A lower bound from overlapping impurity models for an 11-site piece of the triangular lattice in the Hubbard model

The sites, with one orbital each, lie on a triangular grid:

   1           2
 3   4   5       6
       7   8   9
        10  11

The 16 nearest-neighbour bonds are 3–4–5, 7–8–9, 10–11, 1–3, 1–4, 2–6, 4–7, 5–7, 5–8, 6–9, 7–10, 8–10, 8–11 and 9–11. The Hamiltonian is H = −t Σ hᵢⱼ + U Σ nᵢ↑nᵢ↓, where hᵢⱼ = Σσ (c†ᵢσ cⱼσ + h.c.) hops along a bond. Here t = −1 and U = 6, so energies are in units of |t|.

We bound E₀, the lowest energy of this finite lattice model with 10 electrons, by writing H as small impurity models plus free electrons.

Bounds are rounded outwards (lower ones down, upper ones up). Gaps and their percentages come from the printed numbers.

The one-electron levels are −2.054, −1.901, −1.376, −1 (twice), −0.723, 0.115, 0.822, 1.399, 2.245 and 3.474, so 10 free electrons close a shell below a gap of 0.277. The best determinant found, with Sᶻ = 1, gives −5.519 and a Lanczos vector of spin 0 over 213,444 determinants gives E₀ ≤ −6.843. The difference, 1.324, serves as the correlation energy.

Let P be the spin-summed density matrix of free electrons at a temperature τ. For τ = 2, the best of seven tried for single sites, the chemical potential is −0.48 and the occupations, each rounded from its full value, are 1.37, 1.34, 1.22, 1.13 (×2), 1.06, 0.85, 0.68, 0.56, 0.41 and 0.24. In P, site i is tied to just one other orbital, its bath fᵢ ∝ Σ Pᵢⱼcⱼ over j ≠ i. Since 6n↑n↓ = 3(n − 1)² + 3(n − 1), we take from H, for each site, the two-orbital piece 3(nᵢ − 1)² − vΣσ(c†ᵢσfᵢσ + h.c.) + a(nᵢ − 1) + b(Σσ f†ᵢσfᵢσ − 1), with fᵢ normalized. What remains has no interaction, and the lowest energies of all the parts add up to a lower bound, although the fᵢ overlap. A piece's lowest energy is taken over all electron numbers. Below, fᵢ is row i of 100P, rounded and without its smallest entries, for the first of the equivalent sites; v, a and b are tuned; and the slack is the piece's mean in the symmetry-averaged trial state less its bound.

sites | fᵢ ∝ | v | a | b | energy ≥ | slack
1, 3 | −23c₃ − 22c₄ | 0.6 | 1.4 | 0.29 | −0.4644 | 0.155
2 | −24c₆ | 0.43 | 1.65 | 0.17 | −0.2833 | 0.100
4 | −22c₁ − 22c₃ − 21c₅ − 21c₇ + 2c₈ + 2c₁₀ | 0.81 | 1.31 | 0.35 | −0.7492 | 0.240
5 | −21c₄ − 21c₇ − 21c₈ + 2c₁₀ + 2c₁₁ | 0.7 | 1.45 | 0.37 | −0.5986 | 0.142
6 | −24c₂ − 23c₉ | 0.69 | 1.46 | 0.11 | −0.6127 | 0.170
7 | −21c₄ − 21c₅ − 21c₁₀ − 20c₈ + 2c₉ + 2c₁₁ | 0.75 | 1.34 | 0.42 | −0.6623 | 0.176
8 | −21c₅ − 21c₉ − 21c₁₁ − 20c₇ − 20c₁₀ + 2c₄ | 0.82 | 1.22 | 0.48 | −0.7470 | 0.216
9 | −23c₆ − 22c₁₁ − 21c₈ + 2c₇ + 2c₁₀ | 0.73 | 1.51 | 0.26 | −0.6595 | 0.241
10 | −21c₇ − 21c₁₁ − 20c₈ + 2c₄ + 2c₅ + 2c₉ | 0.74 | 1.52 | 0.4 | −0.6603 | 0.157
11 | −22c₉ − 21c₈ − 21c₁₀ + 2c₅ + 2c₇ | 0.68 | 1.39 | 0.35 | −0.5668 | 0.190

The 11 pieces add up to at least −6.4685. H's one-body matrix less theirs has eigenvalues e = −2.182, −2.130, −1.848, −1.693, −1.686, −1.684 (twice), −1.677, −1.616, −1.507 and −1.431, and the remainder is Σ e(n − 1) over those orbitals, plus (U/2)(10 − 11) = −3. With 10 electrons Σ e(n − 1) is at least 0.060, so E₀ ≥ −3 + 0.06 − 6.4685 = −9.4085. The 11 pieces' slacks add up to 1.942, which is 76% of the 2.5655 between this and the upper bound. The pieces take so much hopping that the gap at the Fermi level shrinks from 0.277 to almost nothing in the remainder.

With P unrounded, τ sets how far the baths reach. A piece can also be a bond with its baths (orthogonalized to it and each other), any one-body terms and tuned shares of U. Each bound is found and verified in about 0.2 s for sites and 1.1 s for bonds, and gaps are shares of the correlation energy.

τ | neighbours' share of Σ Pᵢⱼ², i ≠ j | E₀ ≥ from 11 sites | gap | E₀ ≥ from 16 bonds | gap
0.1 | 81% | −11.074 | 320% | −8.913 | 156%
0.2 | 84% | −10.510 | 277% | −8.790 | 147%
0.3 | 86% | −10.207 | 254% | −8.689 | 139%
0.5 | 90% | −9.860 | 228% | −8.521 | 127%
0.7 | 94% | −9.619 | 210% | −8.380 | 116%
1 | 97% | −9.396 | 193% | −8.229 | 105%
2 | 99% | −9.261 | 183% | −8.177 | 101%

Without baths, the bounds and gaps are −14.390 (570%) for sites, −12.504 (428%) for bonds, −9.329 (188%) for triples and −8.172 (100%) for connected sets of four. At best, −8.172 ≤ E₀ ≤ −6.843. At other U, the best of those temperatures give:

U | best determinant | E₀ ≤ | τ | E₀ ≥ from sites | gap | τ | E₀ ≥ from bonds | gap
0.5 | −13.4201 | −13.4603 | 0.1 | −13.6771 | 539% | 0.2 | −13.5319 | 178%
1 | −12.196 | −12.357 | 0.5 | −12.927 | 354% | 0.1 | −12.602 | 152%
2 | −10.087 | −10.612 | 1 | −11.688 | 205% | 0.7 | −11.212 | 114%
4 | −6.999 | −8.202 | 2 | −10.125 | 160% | 1 | −9.277 | 89%
8 | −4.808 | −6.022 | 2 | −8.745 | 224% | 2 | −7.498 | 122%